A two-dimensional exciton near a dielectric interface in a magnetic field

At the distance d = 0.5 begins a medium with 3 times the permittivity, so v = 1/r − 0.5/√(r² + 1). In excitonic units the relative motion in the continuum plane has H = −½∇² + V, with V = −v + 0.005r² for equal masses and zero pseudomomentum in a field B = 0.2. Enclose E, the lowest level with angular momentum m = 0.

Bounds are rounded outwards (lower ones down, upper ones up), and coefficients so as to raise the parabola. Gaps and percentages come from the printed numbers.

Near 0, v ≈ 1/r − 0.5, and far out v ≈ 0.5/r + 0.25/r³. Since V ≥ −1/r, the Coulomb level with no nodes, n = 1/2, gives E ≥ −1²/(2·0.5²) = −2. V is concave in r², so it lies below the parabola −0.753 + 0.176r² that touches at r = 1.3. Its frequency is ω = √0.352, so E ≤ −0.753 + ω ≤ −0.159.

The positive function ψ = (r + 16)^(−20.8) exp(−0.7r) has
  Hψ/ψ = V − 0.245 + 1/r − 15.21/(r + 16) − 226.72/(r + 16)².
Interval arithmetic shows that this exceeds −1.59 everywhere, so by Barta's theorem E does too.
Some values, each from the unrounded v:
r | r·v | V | parabola | Hψ/ψ
0.02 | 0.990 | −49.5 | −0.753 | −1.58
0.05 | 0.975 | −19.5 | −0.753 | −1.57
0.1 | 0.950 | −9.50 | −0.751 | −1.57
0.3 | 0.856 | −2.85 | −0.737 | −1.55
0.4 | 0.814 | −2.03 | −0.725 | −1.55
0.5 | 0.776 | −1.55 | −0.709 | −1.55
0.8 | 0.688 | −0.856 | −0.640 | −1.56
1 | 0.646 | −0.641 | −0.577 | −1.57
3 | 0.526 | −0.130 | 0.831 | −1.47

Temple's E ≥ ⟨H⟩ − variance/(ρ − ⟨H⟩) needs a floor ρ under all but one level of m = 0. Counting nodes in a staircase below V gives ρ = −0.01. The trial φ = exp(−2r) has Hφ = (−2)exp(−2r) + (V + 1/r)φ, so ⟨H⟩ ≈ 2.000 − 3.558 + 0.002 = −1.556, the first term being kinetic, with variance 0.00297. Subtracting 0.00297/1.55 gives E ≥ −1.558.

Lehmann's and Ritz's bounds from (1 + (α − 2)r)exp(−αr), with a geometric sequence of α chosen afresh in each row. The moments (uncertified) are Ritz's, and the variance is that of the mixture with the highest Temple bound. Gaps are relative to the last ⟨v⟩.
functions | first α | ratio | ⟨r⟩ | ⟨v⟩ | variance | lower | upper | gap/⟨v⟩ | seconds, given the α
1 | 2 | – | 0.500 | 3.56 | 0.0030 | −1.5580 | −1.5560 | 5.7e-4 | 0.02
2 | 1.7 | 1.2 | 0.515 | 3.49 | 2.2e-4 | −1.557190 | −1.557121 | 2.0e-5 | 0.03
3 | 2 | 1.2 | 0.516 | 3.48 | 4.1e-6 | −1.5571692 | −1.5571674 | 5.2e-7 | 0.03
5 | 2 | 1.2 | 0.516 | 3.48 | 6.0e-7 | −1.557167771 | −1.557167676 | 2.7e-8 | 0.04

So −1.557167771 ≤ E ≤ −1.557167676. Half of the variance comes from r < 1.1 with one function, and from r < 2.6 with 5. Relative to ⟨v⟩, the earlier lower bounds fall short of the best upper one by 13% (Coulomb) and 0.94% (Barta).

Some low levels:
m, level | parabola | lower | upper
0, 1 | −0.159 | −1.5572 | −1.5571
1, 1 | 0.0749 | 0.0165 | 0.0166
0, 2 | 0.2032 | 0.0072 | 0.0073
2, 1 | 0.2032 | 0.1839 | 0.1840
1, 2 | 0.3179 | 0.2502 | 0.2504
0, 3 | 0.4274 | 0.2624 | 0.2625
So 2p lies at least 0.0092 above 2s.